Sturmian bounds for H₈⁷⁺ as a piece of the diamond lattice

Nuclei 1–8, each of charge 1, are fixed at (0,0,2), (0,2,0), (1,1,1), (1,3,3), (2,0,0), (2,2,2), (3,1,3) and (3,3,1), in units of 2/√3. An electron in ℝ³, at distances r₁, …, r₈ from them, has H = −½Δ − 1/r₁ − … − 1/r₈ in atomic units. We enclose its ground energy E.

Bounds are rounded outwards (lower ones down, upper ones up), and the ratios Mv/v up for E's lower bound and down for its upper one. Gaps and percentages of −E come from the printed bounds.

The point group D₃d makes the sites within {1,2,4,5,7,8} and {3,6} equivalent. The table gives the distances Rᵢⱼ, the potential of the other charges Zⱼ, and ⟨H⟩ (rounded up) in each nucleus's own 1s orbital. Distances, overlaps and matrices are shown rounded, but used unrounded.
site | to 1 | to 2 | to 3 | to 4 | to 5 | to 6 | to 7 | to 8 | Σ Zⱼ/Rᵢⱼ | 1s energy
1 | 0 | 3.27 | 2 | 3.83 | 3.27 | 3.27 | 3.83 | 5.03 | 2.14 | −2.60
3 | 2 | 2 | 0 | 3.27 | 2 | 2 | 3.27 | 3.27 | 2.92 | −3.30
Site 3 gives E ≤ −3.30, and merging all 8 units of charge gives E ≥ −32.

In the inner product of −½Δ + k²/2, k/rᵢ = Σₙ Pᵢₙ/n, where Pᵢₙ projects on the n² Sturmians of shell n about site i (hydrogen orbitals, all with exponent k). So H ≥ −k²/2 exactly when K = Σ ZᵢPᵢₙ/n is at most k (Birman–Schwinger). Past shell N, replacing 1/n by 1/(N+1) raises K and gives a lower bound on E, while replacing it by 0 gives an upper bound. As Σₙ Pᵢₙ = 1, either leaves a finite matrix.

For N = 1, K ≤ 4 + ½Σ ZᵢPᵢ₁, and that sum's nonzero eigenvalues are those of Mᵢⱼ = S(Rᵢⱼ)Zⱼ, with the overlap S(R) = (1+kR)e^(−kR). For a positive v, the top one lies between the least and greatest (Mv)ᵢ/vᵢ (Collatz–Wielandt). At k = 4.6, S(2) = 0.0010 and the rest are under 0.0005. With v = 1 the greatest ratio is 1.005. So K ≤ 4 + 1.005/2 ≤ 4.6, and E ≥ −10.58.
For the upper bound, K ≥ Σ ZᵢPᵢ₁. At k = 1.52, S(2) = 0.193, S(3.27) = 0.042, S(3.83) = 0.020 and S(5.03) = 0.0041. Here are M, with its columns summed over equivalent sites, and a v:
M | 1,2,4,5,7,8 | 3,6 | v | Mv/v
1 | 1.128 | 0.235 | 1 | 1.597
3 | 0.705 | 1.193 | 2 | 1.545
So K reaches 1.545 ≥ 1.52, and E ≤ −1.1552.

More shells, with k tuned, give these bounds in interval arithmetic. Only functions invariant under D₃d are needed, as the ground state is positive.
N | functions | tail 8/(N+1) | lower | upper | gap/(−E) | time
1 | 2 | 4 | −10.2 | −1.1 | 260% | 20 ms
2 | 7 | 8/3 | −5.62 | −1.78 | 110% | 10 ms
3 | 16 | 2 | −4.09 | −2.41 | 48% | 10 ms
4 | 31 | 8/5 | −3.67 | −2.95 | 21% | 10 ms
6 | 83 | 8/7 | −3.534 | −3.439 | 2.7% | 20 ms
8 | 174 | 8/9 | −3.517 | −3.488 | 0.83% | 50 ms
12 | 514 | 8/13 | −3.5092 | −3.5014 | 0.22% | 0.2 s
16 | 1137 | 8/17 | −3.5077 | −3.5043 | 0.097% | 1.3 s
19 | 1841 | 2/5 | −3.5072 | −3.5051 | 0.060% | 3.9 s
From N = 12 to 19 the gap falls like N^−2.9. The upper bound passes site 3's −3.30 by N = 6. An uncertified Ritz calculation in 380 Gaussians gives −3.5063.

A cut only misprices the weight beyond it. Here, uncertified, are the N = 19 trial state's weights ⟨Pᵢₙ⟩ in percent, the Gaussians' ⟨1/rᵢ⟩ = −∂E/∂Zᵢ, and the same derivative of the N = 2 lower bound.
site | n=1 | 2 | 3 | 4 | 5 | 6 | n>6 | ⟨1/rᵢ⟩ | at N=2
1 | 1.4 | 5.8 | 17.8 | 30.4 | 25.6 | 11.2 | 7.8 | 0.405 | 1.21
3 | 28.4 | 29.4 | 21.6 | 14.1 | 4.9 | 0.4 | 1.2 | 0.864 | 1.81
So ⟨−½Δ⟩ ≈ −3.506 + 6×0.405 + 2×0.864 ≈ 0.65. Cutting only some sites from 12 shells to 2 drops the lower bound from −3.510 to −5.117 for {1,2,4,5,7,8} (46% of −E) and −3.593 for {3,6} (2.4%).

Taking one nucleus away, with the others fixed, releases its repulsion less the rise in E:
removed | N | new E | repulsion lost | net energy released
1 | 9 | [−3.144, −3.127] | [2.1394, 2.1395] | [1.759, 1.779]
3 | 13 | [−2.9019, −2.8949] | [2.9185, 2.9186] | [2.3062, 2.3154]
Losing nucleus 3 provably releases most among these.